Quantum bond vibrations in an acyclic C₁₄H₁₆⁻ skeleton

In a Su–Schrieffer–Heeger model without Coulomb terms, 15 π electrons in all, each of spin ½, move on 14 carbon atoms, bonded along 1–2–3–4–5–6–7–8–9–10–11, 5–12–13–14. The one-electron matrix h has −t on each of the 13 bonds, and each t is the coordinate of its own untruncated oscillator, with the potential (t − 1)²/κ and the quantum ω. In units of an unstrained bond's hopping, κ = 0.6 and ω = 0.1. Enclose the ground energy E, counted from the free oscillators' zero-point energy.

Bounds are rounded outwards (lower ones down, upper ones up), and both terms of a bond's energy are rounded so as to lower it. The tables' gaps come from the printed numbers.

At t = 1, det(x + h) = (x − 1)(x + 1)(x¹² − 12x¹⁰ + 53x⁸ − 105x⁶ + 88x⁴ − 21x² + 1). The occupied Hückel levels are −2.099, −1.766, −1.552, −1.314, −1.000, −0.527, −0.251, 0.251, the last singly, which before rounding give −16.766. A Lewis structure that doubles 1–2, 3–4, 5–12, 6–7, 8–9, 10–11, at t = 1.6, gives E ≤ −6·2.6 = −15.6.

At any geometry the electrons' energy is at least −tr|X| + μ, with X = h − μ, and tr|X| ≤ tr(A + XA⁻¹X)/2 for every matrix A > 0. That is quadratic in the t's, so H lies above a set of softened harmonic oscillators. For μ = 0 and a diagonal A, each atom adds −A/2. A bond gains −ct², with c the mean of 1/A on its two atoms, and its ground energy is −c/(1 − κc) + (ω/2)(√(1 − κc) − 1).
A = 2, as in McClelland's bound, gives E ≥ −14·1 − 13(0.7143 + 0.0082) = −23.3925. Better, take A = 1.5 on the three atoms with one bond, 2 on the ten atoms with two bonds and 2.4 on the one atom with three bonds:
three bonds of type 1–2: c = 7/12, 1 − κc = 13/20, energy −0.8975 − 0.0097
seven bonds of type 2–2: c = 1/2, 1 − κc = 7/10, energy −0.7143 − 0.0082
three bonds of type 2–3: c = 11/24, 1 − κc = 29/40, energy −0.6322 − 0.0075
So E ≥ −(3·1.5 + 10·2 + 1·2.4)/2 − 3·0.9072 − 7·0.7225 − 3·0.6397 = −23.1482.

From above, relaxing the bonds to t = 1 + κp, with p the bond order, moves the levels to −2.83, −2.44, −2.17, −1.85, −1.44, −0.85, −0.42, 0.42, at an elastic cost of 3.431. From the unrounded levels, that determinant gives E ≤ −20.163, and mixing in states with one phonon and one electron–hole pair gives E ≤ −20.203 (20 ms). The tables give upper minus lower bound relative to the upper bound's gain over Hückel, here 3.437. The choice A = |X|, with μ at the Fermi level, makes the inequality exact at one geometry, but here μ lies on the half-filled level, so |X| is singular. The first two rows are worked above, and the last bound is a separate certificate with a full matrix A.
A | E ≥ | gap
a number | −23.3925 | 93%
by number of bonds | −23.1482 | 86%
optimized (10 ms) | −20.513 | 9.0%

The optimized A leaves frequencies of 0.35, 0.44, 0.49, 0.53, 0.55, 0.60, 0.65, 0.73, 0.79, 0.81, 0.82, 0.83, 0.85 times ω. Against the determinant it loses 0.350, 35% of that in the potential's minimum and 65% in zero-point energy, while the phonon admixture gains 0.040. Uncertified:
bonds | relaxed t | mean t in the lower bound
1–2 | 1.54 | 1.53
2–3 | 1.26 | 1.26
3–4 | 1.48 | 1.47
4–5 | 1.27 | 1.27
5–6 | 1.31 | 1.31
5–12 | 1.36 | 1.36
6–7 | 1.42 | 1.42
7–8 | 1.33 | 1.32
8–9 | 1.44 | 1.44
9–10 | 1.28 | 1.28
10–11 | 1.52 | 1.52
12–13 | 1.32 | 1.32
13–14 | 1.49 | 1.49

one change | range of relaxed t | E ≥, optimized A | E ≤ | gap
ω = 0.03 | as above | −20.340 | −20.176 | 4.8%
ω = 0.3 | as above | −20.915 | −20.270 | 18%
ω = 0.5 | as above | −21.266 | −20.325 | 26%
ω = 1 | as above | −22.048 | −20.431 | 44%
κ = 0.1 | 1.05 to 1.09 | −17.426 | −17.336 | 16%
κ = 0.2 | 1.10 to 1.17 | −18.049 | −17.907 | 12%
κ = 0.3 | 1.14 to 1.26 | −18.667 | −18.480 | 11%
κ = 1.2 | 1.44 to 2.11 | −24.240 | −23.687 | 8.0%
κ = 1.5 | 1.50 to 2.40 | −26.138 | −25.447 | 8.0%